Energy bounds for the spin-½ transverse-field Ising chain with correlated random bonds

An infinite chain has spins Sₙ of length ½ (ħ = 1). A bond of type A adds −SˣₙSˣₙ₊₁ to H, and one of type B adds −0.25 SˣₙSˣₙ₊₁. Each site adds −0.75 Sᶻₙ. The letters form a Markov chain: A follows A with probability 1/2, and follows B with probability 1. Bound the ground-state energy per site, e.

Bounds are rounded outwards (lower ones down, upper ones up). Gaps come from the printed bounds.

A and B have frequencies 2/3 and 1/3. Share each term equally among the windows of three spins that hold it. H is the sum of the windows' operators, so e is at least the mean of their lowest levels.

bonds | frequency | operator | lowest level
AA | 1/3 | −0.5 Sˣ₁Sˣ₂ − 0.5 Sˣ₂Sˣ₃ − 0.25 Sᶻ₁ − 0.25 Sᶻ₂ − 0.25 Sᶻ₃ | −0.4367
AB | 1/3 | −0.5 Sˣ₁Sˣ₂ − 0.125 Sˣ₂Sˣ₃ − 0.25 Sᶻ₁ − 0.25 Sᶻ₂ − 0.25 Sᶻ₃ | −0.4067
BA | 1/3 | −0.125 Sˣ₁Sˣ₂ − 0.5 Sˣ₂Sˣ₃ − 0.25 Sᶻ₁ − 0.25 Sᶻ₂ − 0.25 Sᶻ₃ | −0.4067

So e ≥ −0.4167.

On four spins equal shares give −0.4127. Shares may depend on the word, if they still add up along the chain. These optimized and rounded ones do better:

bonds | frequency | operator | lowest level
AAA | 1/6 | −0.26 Sˣ₁Sˣ₂ − 0.48 Sˣ₂Sˣ₃ − 0.26 Sˣ₃Sˣ₄ − 0.04 Sᶻ₁ − 0.34 Sᶻ₂ − 0.32 Sᶻ₃ − 0.05 Sᶻ₄ | −0.4227
AAB | 1/6 | −0.26 Sˣ₁Sˣ₂ − 0.74 Sˣ₂Sˣ₃ − 0.13 Sˣ₃Sˣ₄ − 0.04 Sᶻ₁ − 0.38 Sᶻ₂ − 0.7 Sᶻ₃ − 0.01 Sᶻ₄ | −0.6089
ABA | 1/3 | −0.01 Sᶻ₄ | −0.005
BAA | 1/6 | −0.12 Sˣ₁Sˣ₂ − 0.74 Sˣ₂Sˣ₃ − 0.26 Sˣ₃Sˣ₄ − 0.7 Sᶻ₂ − 0.36 Sᶻ₃ − 0.05 Sᶻ₄ | −0.5995
BAB | 1/6 | −0.12 Sˣ₁Sˣ₂ − Sˣ₂Sˣ₃ − 0.13 Sˣ₃Sˣ₄ − 0.74 Sᶻ₂ − 0.74 Sᶻ₃ − 0.01 Sᶻ₄ | −0.7894

So e ≥ −0.4051.

From above, cut the chain into blocks in symmetrized ground states, so that cut bonds average to zero. For example, open blocks have ground energies −0.791 for A, −0.753 for B, −1.626 for AAA, −1.586 for AAB, −1.584 for ABA and −1.546 for BAB. Cuts chosen from left to right, each after seeing the bonds of the longest allowed block and the next bond, give e ≤ −0.393 for blocks of up to 2 spins, −0.4010 for 4, −0.4027 for 6, −0.40319 for 8 and −0.40337 for 10.

In the optimized lower bounds below, each window may pass to the next any operator on their common spins, which can beat the shares printed above. A gap is the distance to −0.40337, as a fraction of |e| ≈ 0.40337.

spins | words | equal shares | gap | optimized | gap | time
3 | 3 | −0.4167 | 3.3% | −0.4082 | 1.2% | 0.1 s
4 | 5 | −0.4127 | 2.3% | −0.4050 | 0.40% | 0.2 s
5 | 8 | −0.4106 | 1.8% | −0.40411 | 0.18% | 0.6 s
6 | 13 | −0.4093 | 1.5% | −0.40387 | 0.12% | 6 s

Hence −0.40387 ≤ e ≤ −0.40337. The lower bound comes from the optimized windows of six spins in this table, by a separate certificate that is not printed. As an uncertified estimate, a matrix-product state on a typical sample of 1500 bonds has −0.40385 per site.